Bosons with attraction between neighbours on the maple-leaf lattice at filling 1/2

Each site of the infinite maple-leaf lattice (the 3.3.3.3.6 tiling, whose bonds form disjoint hexagons, disjoint triangles and dimers) holds any number of bosons, n = b†b. A site has 2 hexagon bonds, 2 triangle bonds and 1 dimer bond.
H = −Σ_hexagon K_ij − Σ_triangle K_ij − ½ Σ_dimer K_ij − 2 Σ_hexagon n_i n_j − 2 Σ_triangle n_i n_j − Σ_dimer n_i n_j + Σ u_i, with K_ij = b_i†b_j + h.c. and u = 15n(n − 1).
Bound e, the lowest energy per site at mean density ⟨n⟩ = 1/2.

Bounds and percentage ranges are rounded outwards (lower ends down, upper ends up). Gaps and other percentages come from the printed numbers.

Anderson's bound writes H as a sum of overlapping cluster Hamiltonians h, each at least its lowest level. A chemical potential handles the density: replacing u by v = u + 5.49n shifts e by 2.745. Each h conserves N = Σ n, so small N can be diagonalized (levels at or near the minimum are rounded down, to certified floors). For the tail of large N, h is bounded by a sum of one-site floors, since ±K_ij ≤ n_i + n_j, and 2n_i n_j ≤ n_i² + n_j².
A hexagon bond has h = −K₁₂ − 2n₁n₂ + (2/9)(v₁ + v₂). On |1, 1⟩, |2, 0⟩ (symmetrized) it is [0.44, −2; −2, 683/75]. For N = 0…2 the lowest levels are 0, 0.22, 0.0007. For whole n the floor is (7/3)n² − (467/150)n ≥ 3n − 3.78 on each end, so h ≥ 3N − 7.56, which is at least 1.44 from N = 3 on.
A triangle bond has the same h as a hexagon bond.
A dimer bond has 1/2 times the h of a hexagon bond.
So e ≥ −2.745 + 0 + 0 + 1/2 × 0 ≥ −2.745.

For the star of bonds around a site, let h be 0.48u + 2.55n at the centre, plus the mean of 0.23u + 1.12n − K − 2n n_centre over its 2 hexagon neighbours, plus the mean of 0.23u + 1.12n − K − 2n n_centre over its 2 triangle neighbours, plus 0.06u + 0.27n − 0.25K − 0.5n n_centre for its dimer neighbour. For N = 0…8 the lowest levels are 0, 0.088, 0.118, 0.091, 0.037, −0.002, 0.021, 1.58, 4.051. For whole n the floor is 4.95n² − 6.9n ≥ 2n − 3.95 on the centre, 1.225n² − 1.665n ≥ 2n − 2.44 on each of 2 tips, 1.225n² − 1.665n ≥ 2n − 2.44 on each of 2 tips and 0.65n² − 0.88n ≥ 2n − 3.16 on one tip, so h ≥ 2N − 16.87, which is at least 1.13 from N = 9 on. The stars add up to H with u replaced by u + 5.06n, so e ≥ −2.53 − 0.002 ≥ −2.532.

Trial states bound e from above. The best Gutzwiller product of one-site states that was found has probabilities P(0), P(1), … ≈ 0.506, 0.488, 0.006, <0.001, … with |⟨b⟩| = 0.57. From its unrounded amplitudes, on-site energy 0.177, neighbours' interaction −1.125 and hopping −1.478 give e ≤ −2.426. Products of clusters of 2 sites, holding 1/6 of the hexagon bonds and 1/3 of the triangle bonds, give −2.428. Those of 3 sites, holding all the triangle bonds, give −2.431. Those of 4 sites, holding 1/3 of the hexagon bonds, 2/3 of the triangle bonds and 1/2 of the dimer bonds, give −2.432.

In the table, a cluster's bonds first have equal weights within a class, each with its share of its ends. Then each u, n, K_ij and n_i n_j gets its own weight. The chemical potential is optimized for every entry. Sectors up to the listed N are certified one by one, on symmetric states, which hold the lowest level by Perron–Frobenius. A star's rim is the bonds among its tips. Reweighting the stars with their rims stalled, so that entry is the best found with some weights left unoptimized (below). Gaps from the reweighted bounds to −2.432 are relative to T = 1.48, the size of the hopping energy in the cluster product.
clusters | sites | N ≤ | states in the largest sector | e ≥ (equal) | e ≥ (reweighted) | gap | seconds
bonds | 2, 2, 2 | 24 | 13 | −2.745 | −2.745 | 21% | 0.3
triangles | 3, 3 | 5 | 21 | −2.629 | −2.603 | 12% | 0.2
two triangles on one bond | 4, 4 | 6 | 84 | −2.548 | −2.538 | 7.2% | 0.5
stars | 6 | 9 | 728 | −2.532 | −2.532 | 6.8% | 0.4
stars with their rims | 6 | 9 | 2002 | −2.515 | −2.511 | 5.3% | 8

Once averaged over the lattice's symmetries, a state has the same ⟨n⟩, ⟨u⟩ and ⟨K⟩ throughout each class, and reweighting exploits that. The optimum of the equally weighted stars with their rims has these uncertified averages:
part | averages | its share of the class's u or K when reweighting stalled
α: 1 site of degree 5 | ⟨n⟩ = 0.50, ⟨u⟩ = 0.242 | 0.35
β: 1 site of degree 2 | ⟨n⟩ = 0.50, ⟨u⟩ = 0.257 | 0.20
γ: 1 site of degree 3 | ⟨n⟩ = 0.50, ⟨u⟩ = 0.252 | 0.12
δ: 1 site of degree 3 | ⟨n⟩ = 0.50, ⟨u⟩ = 0.255 | 0.11
ε: 1 site of degree 3 | ⟨n⟩ = 0.50, ⟨u⟩ = 0.251 | 0.12
ζ: 1 site of degree 2 | ⟨n⟩ = 0.50, ⟨u⟩ = 0.257 | 0.10
1 hexagon bond α–β | ⟨K⟩ = 0.44 | 0.50
1 triangle bond α–γ | ⟨K⟩ = 0.43 | 0.29
1 dimer bond α–δ | ⟨K⟩ = 0.40 | 0.60
1 triangle bond α–ε | ⟨K⟩ = 0.42 | 0.32
1 hexagon bond α–ζ | ⟨K⟩ = 0.45 | 0.41
1 triangle bond β–δ | ⟨K⟩ = 0.45 | 0.30
1 triangle bond γ–ε | ⟨K⟩ = 0.44 | 0.09
1 dimer bond γ–ζ | ⟨K⟩ = 0.43 | 0.40
1 hexagon bond δ–ε | ⟨K⟩ = 0.45 | 0.09
When reweighting stalled, ⟨u⟩ = 0.252 to 0.253 on sites, ⟨K⟩ = 0.46 on hexagon bonds, ⟨K⟩ = 0.44 on triangle bonds and ⟨K⟩ = 0.42 on dimer bonds. Leaving the weights of n, of u or of the bonds unoptimized gives −2.515, −2.511 or −2.515 (for n the search stalled, and the equal weights' bound is given). With all weights free, also making equivalent sites agree on every P(n) up to n = 4 is inconclusive, as that search ended with a weaker bound. Thus −2.511 ≤ e ≤ −2.432, and the Gutzwiller bound is too high by 0.40% to 5.8% of T.

With the hopping scaled by s, using reweighted stars with their rims:
s | e ≥ | Gutzwiller e ≤ | its largest |⟨b⟩|
1/4 | −2.262 | −1.416 | 0.52
1/2 | −2.299 | −1.730 | 0.54
3/4 | −2.370 | −2.067 | 0.56
5/4 | −2.929 | −2.805 | 0.59
3/2 | −3.442 | −3.205 | 0.60
2 | −4.333 | −4.056 | 0.63
As e is concave in s, the true hopping energy at s = 1 is at least (−4.333 + 2.432)/1 = −1.901 and at most (−2.432 + 2.299)/0.5 = −0.266.